From DQG towards DQG+T1+T2, one inequality at a time: the dicyanamide ion (C₂N₃⁻), (6e, 5o)

The model geometry is planar C2v, with these bond lengths in Å: C1–N1, C2–N3 1.16; C1–N2, C2–N2 1.26. Angles: N1–C1–N2 180°, N2–C2–N3 180°, C2–N2–C1 141°. H is the Coulomb Hamiltonian of 6 electrons in the 5 natural orbitals of a ¹A₁ CASSCF/cc-pVDZ solution, with 14 inner orbitals (8 a₁, 6 b₂) kept full. This finite model is defined by its integrals in double precision, and its lower bounds say nothing about the continuum.

Orbitals (C2v labels; main atomic weights):
1 (b₁): π(C1–N2, C2–N2); N2 2p 71%, C 2p 28%
2 (a₂): π(C1–N1, C2–N3); N1/N3 2p 53%, C 2p 47%
3 (b₁): mixed π; N1/N3 2p 71%, C 2p 20%
4 (a₂): π*(C1–N1, C2–N3); C 2p 52%, N1/N3 2p 47%
5 (b₁): π*(C–N); C 2p 50%, N1/N3 2p 29%

The determinant Φ with occupations |22200⟩ lies at −239.1052 hartree. E is H's lowest singlet eigenvalue, in millihartree (mEh) from there, and −E will be called the correlation energy. Starting from the DQG lower bound, how much does each short violated inequality of type T1 or T2 buy?

Energy bounds are rounded outwards (lower ones down, upper ones up). The gaps and percentages that follow come from the printed numbers.

⟨H⟩ is linear in the one- and two-electron density matrices (the moments), so its minimum under conditions that every state obeys is a lower bound, here certified in interval arithmetic. The minimizing moments are called the optimum. With annihilators a, occupations n = a†a and their total N, ⟨B†B⟩ ≥ 0 for any linear combination B of monomials aa (D), a†a† (Q) or a†a (G). For aaa (T1) or a†aa (T2), the three-electron terms cancel in ⟨B†B + BB†⟩ ≥ 0. The moments are spin-invariant, and obey the sum rules ⟨X(N − 6)⟩ = ⟨XS_z⟩ = 0 for X = 1 or a†a.

Full CI (28 ¹A₁ functions) gives a state Ψ with the leading weights |22200⟩ 0.954, |21111⟩ 0.020, |22020⟩ 0.011, |20220⟩ 0.0066, |22002⟩ 0.0038, |20202⟩ 0.0027 and occupations 1.997, 1.960, 1.950, 0.057, 0.037. Ψ proves E ≤ −47.6845 and is numerically exact, so a lower bound's gap to that is its own slack. DQG gives E ≥ −49.266, a gap of 3.3% of the correlation energy, and DQG+T1+T2 gives E ≥ −47.6855 (0.0021%, in 0.2 s). Each step below finds a few monomials that expose a violation in the last optimum, imposes the condition on all their combinations (a small block of its matrix), and minimizes again. Progress is given as a share of the way from DQG to DQG+T1+T2. Moments are uncertified, and those of the DQG optimum include the occupations 1.994, 1.960, 1.947, 0.061, 0.037.

Step 1. The optimum violates T2 on orbitals 2 [π(C1–N1, C2–N3)], 3 [mixed π] and 4 [π*(C1–N1, C2–N3)]. Take B₁ = a†₃↓a₄↑a₂↑ and B₂ = a†₂↓a₄↑a₃↑ (braces are anticommutators).
rounded mean of | Ψ | DQG
{B₁†, B₁} = n₂↑(1−n₃↓)n₄↑ + (1−n₂↑)n₃↓(1−n₄↑) = n₃↓ − n₂↑n₃↓ + n₂↑n₄↑ − n₃↓n₄↑ | 0.0140 | 0.0174
{B₂†, B₂} = (1−n₂↓)n₃↑n₄↑ + n₂↓(1−n₃↑)(1−n₄↑) | 0.0107 | 0.0064
{B₁†, B₂} = −[n₄↑ + (1−n₄↑)]a†₂↑a†₂↓a₃↓a₃↑ = −a†₂↑a†₂↓a₃↓a₃↑ | −0.0117 | −0.0112
In the last column the cross term's size exceeds the Cauchy–Schwarz limit √(0.0174×0.0064) = 0.0106. For B = B₁ + 2B₂, ⟨B†B + BB†⟩ = 0.0174 + 4×0.0064 − 4×0.0112 = −0.0018, against 0.0100 in Ψ. Then E ≥ −49.244, up by 0.022, and 1.4% of the way.

Step 2. The optimum violates T2 on orbitals 2 [π(C1–N1, C2–N3)] and 3 [mixed π]. For B = a†₃↓a₃↑a₂↑, {B†, B} = n₂↑n₃↑(1−n₃↓) + (1−n₂↑)(1−n₃↑)n₃↓ = n₃↓ + n₂↑n₃↑ − n₂↑n₃↓ − n₃↑n₃↓ has the mean 0.0003 in Ψ, but −0.0006 in that optimum. Then E ≥ −49.215, up by 0.029, and 3.2% of the way.

Step 3. The optimum violates T2 on orbitals 2 [π(C1–N1, C2–N3)], 3 [mixed π] and 4 [π*(C1–N1, C2–N3)]. Take B₁ = a†₄↓a₄↑a₂↑ and B₂ = a†₃↓a₃↑a₂↑.
rounded mean of | Ψ | after step 2
{B₁†, B₁} = n₂↑n₄↑(1−n₄↓) + (1−n₂↑)(1−n₄↑)n₄↓ = n₄↓ + n₂↑n₄↑ − n₂↑n₄↓ − n₄↑n₄↓ | 0.0086 | 0.0066
{B₂†, B₂} = n₂↑n₃↑(1−n₃↓) + (1−n₂↑)(1−n₃↑)n₃↓ | 0.0003 | 0.0000
{B₁†, B₂} = [n₂↑ + (1−n₂↑)]a†₃↓a†₄↑a₄↓a₃↑ = a†₃↓a†₄↑a₄↓a₃↑ | 0.0014 | 0.0027
In the last column B₂ has a mean square of about zero, which by Cauchy–Schwarz leaves no room for such a cross term. For B = B₁ − 2B₂, ⟨B†B + BB†⟩ = 0.0066 + 4×0.0000 − 4×0.0027 = −0.0042, against 0.0042 in Ψ. Then E ≥ −49.130, up by 0.085, and 8.6% of the way.

Step 4. The optimum violates T2 on orbitals 2 [π(C1–N1, C2–N3)], 3 [mixed π] and 5 [π*(C–N)]. Take B₁ = a†₂↓a₅↑a₃↑ and B₂ = a†₃↓a₅↑a₂↑.
rounded mean of | Ψ | after step 3
{B₁†, B₁} = (1−n₂↓)n₃↑n₅↑ + n₂↓(1−n₃↑)(1−n₅↑) = n₂↓ − n₂↓n₃↑ − n₂↓n₅↑ + n₃↑n₅↑ | 0.01373 | 0.01555
{B₂†, B₂} = n₂↑(1−n₃↓)n₅↑ + (1−n₂↑)n₃↓(1−n₅↑) | 0.01048 | 0.00841
{B₁†, B₂} = −[n₅↑ + (1−n₅↑)]a†₃↑a†₃↓a₂↓a₂↑ = −a†₃↑a†₃↓a₂↓a₂↑ | −0.01172 | −0.01176
In the last column the cross term's size exceeds the Cauchy–Schwarz limit √(0.01555×0.00841) = 0.01144. For B = 2B₁ + 3B₂, ⟨B†B + BB†⟩ = 4×0.01555 + 9×0.00841 − 12×0.01176 = −0.00323, against 0.00860 in Ψ. Then E ≥ −49.113, up by 0.017, and 9.7% of the way.

Step 5. The optimum violates T2 on orbitals 1 [π(C1–N2, C2–N2)] and 4 [π*(C1–N1, C2–N3)]. For B = a†₁↓a₄↑a₁↑, {B†, B} = n₁↑(1−n₁↓)n₄↑ + (1−n₁↑)n₁↓(1−n₄↑) = n₁↓ − n₁↑n₁↓ + n₁↑n₄↑ − n₁↓n₄↑ has the mean 0.0001 in Ψ, but −0.0002 in that optimum. Then E ≥ −49.096, up by 0.017, and 11% of the way.

Step 6. The optimum violates T2 on orbitals 1 [π(C1–N2, C2–N2)], 2 [π(C1–N1, C2–N3)] and 3 [mixed π]. Take B₁ = a†₃↓a₂↑a₁↑, B₂ = a†₂↓a₃↑a₁↑ and B₃ = a†₃↓a₃↑a₂↑.
rounded mean of | Ψ | after step 5
{B₁†, B₁} = n₁↑n₂↑(1−n₃↓) + (1−n₁↑)(1−n₂↑)n₃↓ = n₃↓ + n₁↑n₂↑ − n₁↑n₃↓ − n₂↑n₃↓ | 0.01519 | 0.01612
{B₂†, B₂} = n₁↑(1−n₂↓)n₃↑ + (1−n₁↑)n₂↓(1−n₃↑) | 0.00960 | 0.00879
{B₃†, B₃} = n₂↑n₃↑(1−n₃↓) + (1−n₂↑)(1−n₃↑)n₃↓ | 0.00032 | 0.00036
{B₁†, B₂} = −[n₁↑ + (1−n₁↑)]a†₂↑a†₂↓a₃↓a₃↑ = −a†₂↑a†₂↓a₃↓a₃↑ | −0.01172 | −0.01177
{B₁†, B₃} = −[n₂↑(1−n₃↓) − (1−n₂↑)n₃↓]a†₁↑a₃↑ = −(n₂↑ − n₃↓)a†₁↑a₃↑ | −0.00042 | −0.00026
{B₂†, B₃} = −[n₃↑ + (1−n₃↑)]a†₁↑a†₃↓a₂↓a₂↑ = −a†₁↑a†₃↓a₂↓a₂↑ | 0.00050 | 0.00112
For B = 2B₁ + 3B₂ − 3B₃, the last column gives ⟨B†B + BB†⟩ = 4×0.01612 + 9×0.00879 + 9×0.00036 − 12×0.01177 + 12×0.00026 − 18×0.00112 = −0.01145, against 0.00544 in Ψ. Then E ≥ −49.049, up by 0.047, and 14% of the way.

Step 7. The optimum violates T1 on orbitals 1 [π(C1–N2, C2–N2)], 2 [π(C1–N1, C2–N3)], 3 [mixed π], 4 [π*(C1–N1, C2–N3)] and 5 [π*(C–N)]. Take B₁ = a₃↑a₂↓a₁↑, B₂ = a₃↓a₂↑a₁↑, B₃ = a₅↑a₄↓a₁↑ and B₄ = a₅↓a₄↑a₁↑.
rounded mean of | Ψ | after step 6
{B₁†, B₁} = n₁↑n₂↓n₃↑ + (1−n₁↑)(1−n₂↓)(1−n₃↑) = 1 − n₁↑ − n₂↓ − n₃↑ + n₁↑n₂↓ + n₁↑n₃↑ + n₂↓n₃↑ | 0.9635 | 0.9641
{B₂†, B₂} = n₁↑n₂↑n₃↓ + (1−n₁↑)(1−n₂↑)(1−n₃↓) | 0.9635 | 0.9638
{B₃†, B₃} = n₁↑n₄↓n₅↑ + (1−n₁↑)(1−n₄↓)(1−n₅↑) | 0.0106 | 0.0109
{B₄†, B₄} = n₁↑n₄↑n₅↓ + (1−n₁↑)(1−n₄↑)(1−n₅↓) | 0.0101 | 0.0101
{B₁†, B₂} = [n₁↑ + (1−n₁↑)]a†₂↓a†₃↑a₃↓a₂↑ = a†₂↓a†₃↑a₃↓a₂↑ | −0.0096 | −0.0093
{B₁†, B₃} = [n₁↑ + (1−n₁↑)]a†₂↓a†₃↑a₅↑a₄↓ = a†₂↓a†₃↑a₅↑a₄↓ | 0.0748 | 0.0778
{B₁†, B₄} = [n₁↑ + (1−n₁↑)]a†₂↓a†₃↑a₅↓a₄↑ = a†₂↓a†₃↑a₅↓a₄↑ | −0.0636 | −0.0617
{B₂†, B₃} = [n₁↑ + (1−n₁↑)]a†₂↑a†₃↓a₅↑a₄↓ = a†₂↑a†₃↓a₅↑a₄↓ | −0.0636 | −0.0617
{B₂†, B₄} = [n₁↑ + (1−n₁↑)]a†₂↑a†₃↓a₅↓a₄↑ = a†₂↑a†₃↓a₅↓a₄↑ | 0.0748 | 0.0778
{B₃†, B₄} = [n₁↑ + (1−n₁↑)]a†₄↓a†₅↑a₅↓a₄↑ = a†₄↓a†₅↑a₅↓a₄↑ | −0.0096 | −0.0085
For B = B₁ − B₂ − 6B₃ + 8B₄, the last column gives ⟨B†B + BB†⟩ = 0.9641 + 0.9638 + 36×0.0109 + 64×0.0101 + 2×0.0093 − 12×0.0778 − 16×0.0617 − 12×0.0617 − 16×0.0778 + 96×0.0085 = −0.1047, against 0.0206 in Ψ. Then E ≥ −48.931, up by 0.118, and 21% of the way.

Step 8. The optimum violates T2 on orbitals 2 [π(C1–N1, C2–N3)], 3 [mixed π] and 5 [π*(C–N)]. Take B₁ = a†₂↓a₅↑a₃↑, B₂ = a†₃↓a₅↑a₂↑ and B₃ = a†₃↓a₃↑a₂↑.
rounded mean of | Ψ | after step 7
{B₁†, B₁} = (1−n₂↓)n₃↑n₅↑ + n₂↓(1−n₃↑)(1−n₅↑) = n₂↓ − n₂↓n₃↑ − n₂↓n₅↑ + n₃↑n₅↑ | 0.01373 | 0.01480
{B₂†, B₂} = n₂↑(1−n₃↓)n₅↑ + (1−n₂↑)n₃↓(1−n₅↑) | 0.01048 | 0.00820
{B₃†, B₃} = n₂↑n₃↑(1−n₃↓) + (1−n₂↑)(1−n₃↑)n₃↓ | 0.00032 | 0.00053
{B₁†, B₂} = −[n₅↑ + (1−n₅↑)]a†₃↑a†₃↓a₂↓a₂↑ = −a†₃↑a†₃↓a₂↓a₂↑ | −0.01172 | −0.01095
{B₁†, B₃} = −[n₃↑ + (1−n₃↑)]a†₃↓a†₅↑a₂↓a₂↑ = −a†₃↓a†₅↑a₂↓a₂↑ | 0.00021 | 0.00031
{B₂†, B₃} = [n₂↑(1−n₃↓) − (1−n₂↑)n₃↓]a†₅↑a₃↑ = (n₂↑ − n₃↓)a†₅↑a₃↑ | −0.00021 | 0.00072
For B = 2B₁ + 3B₂ − 3B₃, the last column gives ⟨B†B + BB†⟩ = 4×0.01480 + 9×0.00820 + 9×0.00053 − 12×0.01095 − 12×0.00031 − 18×0.00072 = −0.01031, against 0.01274 in Ψ. Then E ≥ −48.907, up by 0.024, and 23% of the way.

Some later steps, taken in the same way:
step | type | the block's lowest eigenvalue | E ≥ | of the way | gap over −E
10 | T1 | −0.00060 | −48.858 | 26% | 2.5%
15 | T2 | −0.00029 | −48.766 | 32% | 2.3%
20 | T2 | −0.00020 | −48.695 | 36% | 2.1%
30 | T2 | −0.000026 | −48.626 | 40% | 2.0%
34 | T2 | −0.000013 | −48.624 | 41% | 2.0%

At step 10, withdrawing the block of step 1, 2, 3, 4, 5, 6, 7 or 8 would cost under 0.001, under 0.001, 0.028, under 0.001, under 0.001, 0.018, 0.151 or 0.013 mEh. After step 34 the search finds nothing more to add. After step 34, the whole matrices still have an eigenvalue of −0.0011 in T1 and −0.0017 in T2.